Using the spin of an open shell in a 2-RDM bound: 5 electrons in 6 orbitals of V(CN)F₂⁺ with its C–N bond stretched to 1.35 Å

V(CN)F₂⁺, trigonal planar at the metal, with its C–N bond stretched from 1.17 to 1.35 Å. It lies in the yz plane. We keep 5 electrons in 6 localized ROHF/def2-SVP orbitals of the doublet, and freeze the other 48. Filled in the mean field: 1 = σ(C–N), 2 = πy(C–N). Half filled: 3 = πx(C–N). Empty: 4 = πy*(C–N), 5 = πx*(C–N), 6 = σ*(C–N).

H = Σ h_pq E_pq + ½ Σ (pq|rs)(E_pq E_rs − δ_qr E_ps), where E_pq = a_p†a_q + b_p†b_q, and a and b annihilate up and down electrons. Our bounds are for this finite model, defined by these rounded integrals, with h_pq = h_qp, (pq|rs) = (qp|rs) = (rs|pq) and all others zero. All energies are in millihartree.
h11 = −3781, h22 = −2773, h33 = −2864, h44 = −2534, h55 = −2430, h66 = −2468, h16 = 173, h24 = 193, h35 = 131
(11|11) = 823, (11|22) = 560, (11|33) = 584, (11|44) = 551, (11|55) = 528, (11|66) = 722, (22|22) = 492, (22|33) = 472, (22|44) = 502, (22|55) = 448, (22|66) = 535, (33|33) = 569, (33|44) = 482, (33|55) = 462, (33|66) = 556, (44|44) = 535, (44|55) = 475, (44|66) = 553, (55|55) = 534, (55|66) = 534, (66|66) = 695
(12|12) = 65, (13|13) = 67, (14|14) = 25, (15|15) = 24, (16|16) = 168, (23|23) = 20, (24|24) = 164, (25|25) = 14, (26|26) = 32, (34|34) = 16, (35|35) = 126, (36|36) = 32, (45|45) = 20, (46|46) = 40, (56|56) = 40
(11|16) = −46, (11|24) = −39, (11|35) = −34, (22|16) = −25, (22|24) = −32, (22|35) = −29, (33|16) = −85, (33|24) = −93, (33|35) = −101, (44|16) = −22, (44|24) = −26, (44|35) = −29, (55|16) = 38, (55|24) = 40, (55|35) = 37, (66|16) = −35, (66|24) = −28, (66|35) = −30
(12|14) = −5, (12|26) = 1, (12|46) = 46, (13|15) = 5, (13|36) = −16, (13|56) = 43, (14|26) = 27, (14|46) = −2, (15|36) = 24, (15|56) = 15, (16|24) = 127, (16|35) = 112, (23|25) = −1, (23|34) = −10, (23|45) = 16, (24|35) = 117, (25|34) = 13, (25|45) = 7, (26|46) = 2, (34|45) = −2

How cheaply can we narrow the window on the energy E of the lowest doublet, and how much comes from its spin alone? The variational 2-RDM (two-electron reduced density matrix) lower bound, or bootstrap, is a semidefinite program. Its unknowns are the one- and two-body moments (expectation values), and it minimizes ⟨H⟩ under conditions that the true state meets. The moments that it finds, the minimizer, need not be those of any state. They can be taken real, and averaged over spin rotations and the changes of orbitals' signs that leave H unchanged. For an open shell, averaging over rotations makes the program smaller but the bound weaker. We start with the sum rules ⟨N⟩ = 5, ⟨E_pq N⟩ = 5⟨E_pq⟩ and ⟨S²⟩ = ¾, and with ⟨O†O⟩ ≥ 0 for every O that removes two electrons (the P condition), adds two (Q) or moves one (G). Our plan from the start is to take the state with Sz = S in place of the average over rotations. In the first step we compare that with some cheap conditions, and then we set a target for the gap. At each later step we try further conditions, going on to larger ones, up to a limit, if none gains much. We shortlist them by their results, and from that list keep the cheapest that meets the target, or else the cheapest that gains at least half as much as the best.

For orbital 1, say, α1 = a1†a1, β1 = b1†b1, α1′ = 1 − α1, n1 = E11, m1 = 2 − n1, q1 = n1 − 1, S1 is its spin, and z1 and s1 project on zero and single occupation. A configuration lists the number of electrons in each orbital. The upper bound comes from a trial state, here the lowest doublet eigenvector, at −10621.10. Its main configurations, with their weights rounded down, are 221000 91.3%, 201200 3.5%, 210110 2.1%, 111101 0.83%, 220010 0.63%, 120011 0.42%. Numbers are computed in floating point unless they are called proved. Proved bounds are rounded outwards. Unproved energies and gains can be off by 1 in their last digit, as we round them so that they add up. Working uses the printed numbers, an expectation value given without working uses the unrounded moments, and a 0 may be a small number rounded.

Step 1. P, Q and G give −10635.53, which leaves a gap of 14.43. We show a few of the moments, rounded, in units of 10⁻³. We mostly pick ones that differ a lot from the trial state's, or that a test below depends on.
moment | meaning | trial state | minimizer
m2 | holes in πy(C–N) | 110 | 332
q3 | excess electrons in πx(C–N) | −33 | 146
s3 | πx(C–N) singly occupied | 966 | 816
z1 | σ(C–N) empty | 4 | 11
S1·S2 | spin correlation of σ(C–N) and πy(C–N) | −4 | −12
E53 | an electron from πx(C–N) to πx*(C–N) | 74 | 118
E42E53 | electrons from πy(C–N) to πy*(C–N) and from πx(C–N) to πx*(C–N) | −197 | −264
Against the trial state, the minimizer changes the terms of H that move no electrons by +26.0. Among the others, it saves most on moving an electron from πx(C–N) to πx*(C–N) (−15.8), then two electrons from πy(C–N) and πx(C–N) to πy*(C–N) and πx*(C–N) (−15.1), then a pair from πx(C–N) to πx*(C–N) (−9.0).

In this step we search separately for inequalities that involve the total spin, and reserve up to two numbered tests for them, even if other kinds of test promise more. To find the other numbered tests, we scan thousands of simple inequalities and equations at the minimizer, and pick a few that it breaks, favouring short ones with a large estimated gain. For contrast, we sometimes add one that it meets.

(1) While σ(C–N) holds one electron, the other orbitals have spin 0 or 1, to make ½ in all. Then S1·S = ½(S² + S1² − (S − S1)²) is ¾ or −¼. So S1·S ≥ −¼ s1.
⟨S1·S⟩ = ⟨¾ s1 + S1·S2 + S1·S3 + S1·S4 + S1·S5 + S1·S6⟩ = ¾(6) + (−12) + (−7) + 2 + 3 + (−5) = −14.5
⟨¼ s1 + S1·S⟩ = ¼(6) + (−14.5) = −13, which is impossible. The trial state gives 5.1. Mixing in 13/18.1 ≈ 72% of the trial state would repair it, so alone it can close at most that much of the gap.

(2) Let T = S1 + S6, the spin of σ(C–N) and σ*(C–N), and R = S − T. They must couple to spin ½, so T·S = ½(S² + T² − R²) is 0 if T² = 0, and otherwise has these ranges: T² = ¾, −¼ to ¾; T² = 2, −½ to 1. So T² + 3 T·S ≥ 0.
⟨T²⟩ = ⟨¾ s1 + ¾ s6 + 2 S1·S6⟩ = ¾(6) + ¾(12) + 2(−5) = 3.5
⟨T·R⟩ = ⟨S1·S2 + S1·S3 + S1·S4 + S1·S5 + S2·S6 + S3·S6 + S4·S6 + S5·S6⟩ = −12 + (−7) + 2 + 3 + 1 + 4 + (−8) + (−6) = −23
With T·S = T² + T·R, ⟨T² + 3 T·S⟩ = ⟨4 T² + 3 T·R⟩ = 4(3.5) + 3(−23) = −55, which is impossible. The trial state gives 8.9.

(3) The spin of σ(C–N) can't pair fully with πy(C–N) and σ*(C–N) at once. They have spin j ≤ 1, and its product with a spin ½ is at least −(j + 1)/2. So S1·(S2 + S6) ≥ −s1.
⟨s1 + S1·S2 + S1·S6⟩ = 6 + (−12) + (−5) = −11, which is impossible. The trial state gives 2.3.

Erdahl's T1 condition is ⟨O†O + OO†⟩ ≥ 0 for any sum O of products of three annihilators. The three-body terms cancel. T2 is like T1, but for products of a creator followed by two annihilators. Braces limit O to some orbitals. Three sets in braces give the orbitals for each of O's three factors. We can ask that a few orbitals have a positive reduced density matrix, with only the electron numbers and spins that the other orbitals can complete. Its higher moments are new unknowns, shared with any other condition on those orbitals.
A condition's cost is its number of Lagrange multipliers: one for an equation or inequality, and r(r + 1)/2 for each spin block with r rows, which makes 2034 for P, Q and G. Its least eigenvalue is that of its matrix at the current minimizer, in the moments' units, with a row for each distinct product of operators. Its gain is the rise in the bound when we add it and solve again. A density matrix has a row for each allowed state. Higher moments are chosen to make the least eigenvalue as large as possible, even where kept conditions share them.
Instead of averaging over rotations, we can take the member |ψ⟩ of the multiplet with Sz = S. Its up and down moments are then separate unknowns, the sum rules say that N↑ − 3, N↓ − 2 and S₊ = Σ a_p†b_p annihilate it, and each block has one change in Sz instead of one spin.
To search for good orbitals for a type of condition, we estimate the gains of many choices, solve with up to three of the most promising, and list the best. Other candidates may just take the orbitals of a numbered test. In all we solve with 15 conditions, and list 10.
condition | cost | least eigenvalue | gain
(1) alone | 1 | – | 1.09
(2) alone | 1 | – | 1.59
(1) for every choice of orbitals | 6 | – | 1.31
(3) for every choice of orbitals | 60 | – | 1.17
density matrix of {1,2,6} | 104 | −0.41 | 2.27
T2 on {1,4,6}†{1,2}{1,6} | 276 | −6.2 | 1.66
density matrices of {1,2,3}, {1,2,4} and {1,2,6} | 312 | −0.99 | 2.43
density matrix of {1,2,4,6} | 846 | −0.33 | 3.94
T1 on {1,3,4,5,6} | 875 | −7.9 | 1.90
P, Q and G for Sz = S | 5772 | – | 7.53
Taking Sz = S gains most in this table, but we put a low cap on the others' cost. Adding all of T1 instead would gain 4.23 at a cost of 2695. As planned, we take Sz = S from now on, and the gap falls to 6.90. We set a target of 0.7.

Step 2. The unit is now 10⁻⁴.
moment | meaning | trial state | minimizer
q3 | excess electrons in πx(C–N) | −332 | 1045
s3 | πx(C–N) singly occupied | 9663 | 8275
m2n4 | holes in πy(C–N) times electrons in πy*(C–N) | 1818 | 1960
α2 − β2 | spin density of πy(C–N) | 77 | 1602
α3 − β3 | spin density of πx(C–N) | 9614 | 8014

The negative eigenvalues of the whole T1 matrix, over spin orbitals, add up to −762 in those units, with most weight on products of the orbitals 136 (10%), 126 (7%), 345 (7%) and 245 (6%). Those of T2 add up to −4562, led by 4†24 (3%), 3†24 (3%), 4†16 (3%) and 5†16 (2%).

(4) X = α3 + α4 + α5 − 1 takes integer values, so X(X − 1) ≥ 0.
⟨½X(X − 1)⟩ = ⟨1 − α3 − α4 − α5 + α3α4 + α3α5 + α4α5⟩ = 10000 − 9529 − 590 − 463 + 429 + 11 + 122 = −20, which is impossible. The trial state gives 5.8. So alone it can close at most 20/25.8 ≈ 78% of the gap.

(5) In a doublet, the spins of σ(C–N) and πy*(C–N) are correlated equally along every axis, since S1·S4 − 3 S1z S4z has spin 2, which can't couple ½ to ½.
⟨S1·S4 − 3 S1z S4z⟩ = ⟨½ α1′α4 − ½ β1′α4 − ½ α1′β4 − a1†b4†b1a4 + ½ β1′β4⟩ = ½(28) − ½(81) − ½(40) − (−12) + ½(24) = −22.5, which is impossible.

(6) X = m2 − n4, or 2 less the electrons in πy(C–N) and πy*(C–N), takes integer values, so X² ≥ X.
⟨X⟩ = ⟨m2 − n4⟩ = 2760 − 1100 = 1660
⟨X²⟩ = ⟨α2′ + β2′ + α4 + β4 + 2 α2′β2′ − 2 α2′α4 − 2 β2′α4 − 2 α2′β4 − 2 β2′β4 + 2 α4β4⟩ = 579 + 2181 + 590 + 510 + 2(450) − 2(568) − 2(487) − 2(395) − 2(510) + 2(367) = 1574
⟨½X(X − 1)⟩ = ½(1574) − ½(1660) = −43, which is impossible. The trial state gives 11.5. So alone it can close at most 43/54.5 ≈ 79% of the gap.

T2′ extends T2 by letting each of its two squares add its own single annihilators, on any of the same orbitals, to O. Spin-resolved P, Q and G count only the part of O|ψ⟩ whose spin equals its Sz = M ≥ 0. With O′ = [S₊, O] and O″ = [S₊, O′], its squared norm is ⟨O†O⟩ − ⟨O′†O′⟩/(2M + 2) + ⟨O″†O″⟩/(2(2M + 2)(2M + 3)). The quadrupole sum rules say that all two-body operators of spin 2 have zero expectation in a doublet.
We solve with 16 conditions, and list 12.
condition | cost | least eigenvalue | gain
(4) alone | 1 | – | 0.08
(6) alone | 1 | – | 0.10
(6) for every choice of orbitals | 15 | – | 0.15
T1 on {1,3,6} | 92 | −27 | 0.16
T2 on {1,2} | 116 | 9.7 | 0.00
quadrupole sum rules | 120 | – | 0.57
T2 on {4,6}†{6}{1,2} | 176 | −25 | 0.33
spin-resolved P | 786 | −8.4 | 0.06
spin-resolved Q | 786 | −0.01 | 0.00
T2′ on {2,3,4,5}†{6}{1,6} | 832 | −25 | 0.48
density matrices of {1,2,6}, {1,3,6}, {1,4,6} and {1,5,6} | 872 | – | 1.32
spin-resolved G | 3294 | −37 | 0.93
We keep the density matrices of {1,2,6}, {1,3,6}, {1,4,6} and {1,5,6}, and the gap falls to 5.58.

Step 3. The unit is now 10⁻⁵.
moment | meaning | trial state | minimizer
q3 | excess electrons in πx(C–N) | −3322 | 8305
s3 | πx(C–N) singly occupied | 96628 | 84665
α2 − β2 | spin density of πy(C–N) | 766 | 13619
α3 − β3 | spin density of πx(C–N) | 96138 | 82699
E53 | an electron from πx(C–N) to πx*(C–N) | 7437 | 10960

The negative eigenvalues of T1 add up to −4936, led by 234 (7%), 126 (6%), 124 (6%) and 125 (5%). Those of T2 add up to −30295, led by 4†24 (5%), 5†24 (3%), 4†34 (3%) and 4†25 (3%).

(7) The spin of πy*(C–N) can couple to σ(C–N) only while that holds one electron, and S1·S4 is −¾ in a singlet and ¼ in a triplet. So S1·S4 ≤ ¼ s1.
⟨¼ s1 − S1·S4⟩ = ¼(1245) − 287 = 24.25, so it holds. The trial state gives 140.

(8) In a doublet, the spins of πy(C–N) and πy*(C–N) are correlated equally along every axis, since 3 S2z S4z − S2·S4 has spin 2, which can't couple ½ to ½.
⟨3 S2z S4z − S2·S4⟩ = ⟨−½ α2′α4 + ½ β2′α4 + ½ α2′β4 + a2†b4†b2a4 − ½ β2′β4⟩ = −½(5596) + ½(4706) + ½(3888) + 1011 − ½(5154) = −67, which is impossible.

(9) This tests the amplitude for moving two electrons from πy(C–N) and πx*(C–N) to πx(C–N) and πy*(C–N) with the T1 operators u = a3b3a5, v = a2a3b4, w = a1a3b6 and x = a2b2a5, writing (u,v) for ⟨u†v + vu†⟩.
(u,u) = ⟨α3β3α5 + α3′β3′α5′⟩ = ⟨1 − α3 − β3 − α5 + α3β3 + α3α5 + β3α5⟩ = 100000 − 95502 − 12803 − 4476 + 11820 + 78 + 832 = −51, which is already impossible
(v,v) = ⟨α2α3β4 + α2′α3′β4′⟩ = ⟨α2′ − α2′α3 − α2′β4 + α3β4⟩ = 5719 − 4365 − 3888 + 3628 = 1094
(w,w) = ⟨α1α3β6 + α1′α3′β6′⟩ = ⟨α1′ − α1′α3 − α1′β6 + α3β6⟩ = 1211 − 863 − 573 + 714 = 489
(x,x) = ⟨α2β2α5 + α2′β2′α5′⟩ = ⟨α5 + α2′β2′ − α2′α5 − β2′α5⟩ = 4476 + 4583 − 1356 − 2844 = 4859
(u,v) = ⟨a5†b3†b4a2⟩ = −306
(u,w) = ⟨a5†b3†b6a1⟩ = −94
(u,x) = ⟨a3†b3†b2a2⟩ = 44
(v,w) = ⟨a1†b6†b4a2⟩ = −234
(v,x) = ⟨−a3†b4†b2a5⟩ = −2007
(w,x) = 0
For O = 3u + 2v + w + x, (O,O) = 9(−51) + 4(1094) + 489 + 4859 + 12(−306) + 6(−94) + 6(44) + 4(−234) + 4(−2007) + 2(0) = −3671, which is impossible. The trial state gives 1896.

We solve with 26 conditions, and list 12. From a long list like this one we also drop some at random, but never the best of all.
condition | cost | least eigenvalue | gain
(9) with any coefficients | 10 | −265 | 0.17
T2 on {1,2} | 116 | 279 | 0.00
quadrupole sum rules | 120 | – | 0.30
T1 on {2,3,4,5} | 620 | −500 | 0.78
spin-resolved Q | 786 | −0.05 | 0.00
spin-resolved P | 786 | −101 | 0.04
density matrices of {2,3,4}, {2,3,5}, {3,4,5} and {3,5,6} | 872 | – | 0.42
T1 on {2,3,4,5,6} | 2660 | −508 | 0.85
spin-resolved G | 3294 | −333 | 0.65
T2 on {2,3,4,5} | 8432 | −658 | 0.95
all of T1 | 8610 | −614 | 2.00
T2′ on {2,3,4,5} | 9912 | −763 | 0.96
We keep all of T1, and the gap falls to 3.58.

Step 4. The unit is now 10⁻⁴.
moment | meaning | trial state | minimizer
q3 | excess electrons in πx(C–N) | −332 | 22
s3 | πx(C–N) singly occupied | 9663 | 9227
α2 − β2 | spin density of πy(C–N) | 77 | 509
α3 − β3 | spin density of πx(C–N) | 9614 | 9115
E42E53 | electrons from πy(C–N) to πy*(C–N) and from πx(C–N) to πx*(C–N) | −1965 | −2222
Against the trial state, the minimizer changes the terms of H that move no electrons by +8.8. Among the others, it saves most on moving two electrons from πy(C–N) and πx(C–N) to πy*(C–N) and πx*(C–N) (−5.6), then an electron from πx(C–N) to πx*(C–N) (−3.3), then a pair from πx(C–N) to πx*(C–N) (−1.7).

The negative eigenvalues of T2 add up to −517, led by 4†24 (9%), 2†24 (4%), 2†14 (3%) and 4†25 (3%).

(10) In a doublet, the spins of πy*(C–N) and πx*(C–N) are correlated equally along every axis, since 3 S4z S5z − S4·S5 has spin 2, which can't couple ½ to ½.
⟨3 S4z S5z − S4·S5⟩ = ⟨½ α4α5 − ½ β4α5 − ½ α4β5 + a4†b5†b4a5 + ½ β4β5⟩ = ½(101) − ½(169) − ½(23) + 34 + ½(3) = −10, which is impossible.

We solve with 11 conditions, and list 10.
condition | cost | least eigenvalue | gain
quadrupole sum rules | 120 | – | 0.14
spin-resolved Q | 786 | 0.26 | 0.00
spin-resolved P | 786 | −1.7 | 0.03
T2 on {1,2,3} | 1422 | 32 | 0.00
spin-resolved G | 3294 | −8.9 | 0.20
T2′ on {1,2,4,6}†{1,4,6}{1,2,4,6} | 9156 | −6.4 | 0.16
T2′ on {2,3,4,5,6}†{2,3,4,6}{2,3,5,6} | 33350 | −17 | 0.34
T2′ on {2,3,4,5,6} | 36960 | −17 | 0.38
all of T2 | 102132 | −32 | 3.21
all of T2′ | 109632 | −62 | 3.21
We keep all of T2, and the gap falls to 0.37.

That meets the target. All three spin-resolved conditions and the quadrupole sum rules, in place of our additions, would leave 5.52. Leaving out each addition in turn would lose 0.00, 0.01 and 3.21. So all of T1, the costliest that the target can spare, could now be dropped, which would save 8610 and leave a gap of 0.38. For comparison, P, Q and G for Sz = S would leave 3.68 with all of T1 at a cost of 8610, or 0.38 with all of T2′ at a cost of 109632.

For the conditions that we kept, the Lagrange multipliers write H as a constant plus terms with nonnegative expectation values (a sum-of-squares certificate, too long to print). Rounding them and the trial state, checking in exact arithmetic and rounding the result outwards proves −10621.47 ≤ E ≤ −10621.09.
Evaluating the certificate in the trial state shows where the remaining gap is, rounded so as to add up: 0.01 in P, 0.10 in G, 0.01 in all of T1 and 0.25 in all of T2. The other conditions have under 0.01 each.